Quantum Max Cut on a tree with 10 vertices

On 10 qubits, hᵢⱼ = (1 − SWAPᵢⱼ)/2 projects on a singlet. Bound the top eigenvalue λ of Σ hᵢⱼ over the 9 edges 1–2, 2–3, 3–4, 4–5, 5–6, 5–9, 6–7, 7–8, 9–10.

Bounds are rounded outwards (lower ones down, upper ones up). Percentages come from the printed bounds, and the share of λ that the matching achieves is rounded down.

Any state's score bounds λ from below. A maximum cut, {1,3,5,7,10} | {2,4,6,8,9}, takes every edge, and scores 9/2 as a product state. Singlets on the matching 1–2, 3–4, 5–6, 7–8, 9–10 leave 1/4 on the other edges, and score 5 + 4/4 = 6.

From above, a star of d edges has Σh ≤ (d+1)/2, so the positive parts of 2⟨h⟩ − 1 form a fractional matching. Its dual, yᵢ + yⱼ ≥ 1 with y = 1 on {1,3,5,7,9} (0 elsewhere), gives λ ≤ (9 + 5)/2 = 7.

Squares of Hermitian operators are nonnegative, and expand by h² = h and {hᵢⱼ, hᵢₖ} = (hᵢⱼ + hᵢₖ − hⱼₖ)/2.
  (4 − 3h₁,₂ − 2h₂,₃)² = 16 − 12h₁,₂ − 9h₂,₃ − 3h₁,₃, weight 70
  (5 − 2h₂,₃ − 4h₃,₄)² = 25 − 12h₂,₃ − 20h₃,₄ − 4h₂,₄, weight 17
  (4 − 3h₃,₄ − 2h₄,₅)² = 16 − 12h₃,₄ − 9h₄,₅ − 3h₃,₅, weight 41
  (7 − 3h₄,₅ − 5h₅,₆ − 2h₅,₉)² = 49 − 22.5h₄,₅ − 32.5h₅,₆ − 16h₅,₉ − 7.5h₄,₆ − 3h₄,₉ − 5h₆,₉, weight 21
  (4 − 3h₅,₆ − 2h₆,₇)² = 16 − 12h₅,₆ − 9h₆,₇ − 3h₅,₇, weight 13
  (7 − 4h₆,₇ − 5h₇,₈)² = 49 − 30h₆,₇ − 35h₇,₈ − 10h₆,₈, weight 24
  (5 − 2h₅,₉ − 4h₉,₁₀)² = 25 − 12h₅,₉ − 20h₉,₁₀ − 4h₅,₁₀, weight 42
The weighted sum is ≥ 0, with constant 70×16 + 17×25 + 41×16 + 21×49 + 13×16 + 24×49 + 42×25 = 5664. Dropping non-edges, each coefficient of −h should reach 840:
  1–2: 70×12 = 840
  2–3: 70×9 + 17×12 = 834, short by 6
  3–4: 17×20 + 41×12 = 832, short by 8
  4–5: 41×9 + 21×22.5 = 841.5
  5–6: 21×32.5 + 13×12 = 838.5, short by 1.5
  5–9: 21×16 + 42×12 = 840
  6–7: 13×9 + 24×30 = 837, short by 3
  7–8: 24×35 = 840
  9–10: 42×20 = 840
Since h ≤ 1, λ ≤ (5664 + 18.5)/840 < 6.7649.

Diagonalization certifies 6.49075 ≤ λ ≤ 6.49076. Measured from the lower end, the stars are 7.8% off and these squares 4.2%. At level k of a hierarchy, a semidefinite program finds the best sum of squares of degree-k polynomials in Paulis or swaps:
  Pauli level 1 (45 moments): λ ≤ 9.0001, 39% off
  swap level 1 (675 moments, 0.2 s): λ ≤ 6.5117, 0.32% off
  Pauli level 2 (675 moments, 0.4 s): λ ≤ 6.4920, 0.019% off
  swap level 1 plus products of two edges (1139 moments, 0.9 s): λ ≤ 6.49077, <0.001% off

Uncertified ⟨h⟩ at swap level 1 (in brackets, the top eigenstate): 0.90 (0.91) on 1–2, 0.55 (0.53) on 2–3, 0.84 (0.85) on 3–4, 0.56 (0.53) on 4–5, 0.79 (0.79) on 5–6, 0.51 (0.50) on 5–9, 0.57 (0.55) on 6–7, 0.88 (0.90) on 7–8, 0.92 (0.93) on 9–10.

Total spin 5 scores 0. For each lower total spin S, the top eigenvalue, and its bound from swap level 1 with ⟨hS²⟩ = S(S+1)⟨h⟩ imposed:
  S = 4, irrep [9,1], dimension 10 − 1 = 9: 2.233; bound 2.233
  S = 3, irrep [8,2], dimension 45 − 10 = 35: 3.894; bound 4.062
  S = 2, irrep [7,3], dimension 120 − 45 = 75: 5.286; bound 5.508
  S = 1, irrep [6,4], dimension 210 − 120 = 90: 6.128; bound 6.301
  S = 0, irrep [5,5], dimension 252 − 210 = 42: 6.491; bound 6.509
Only S = 0 has a bound reaching λ.

By the printed squares alone, the matching achieves 6/6.7649 ≥ 88.6% of λ.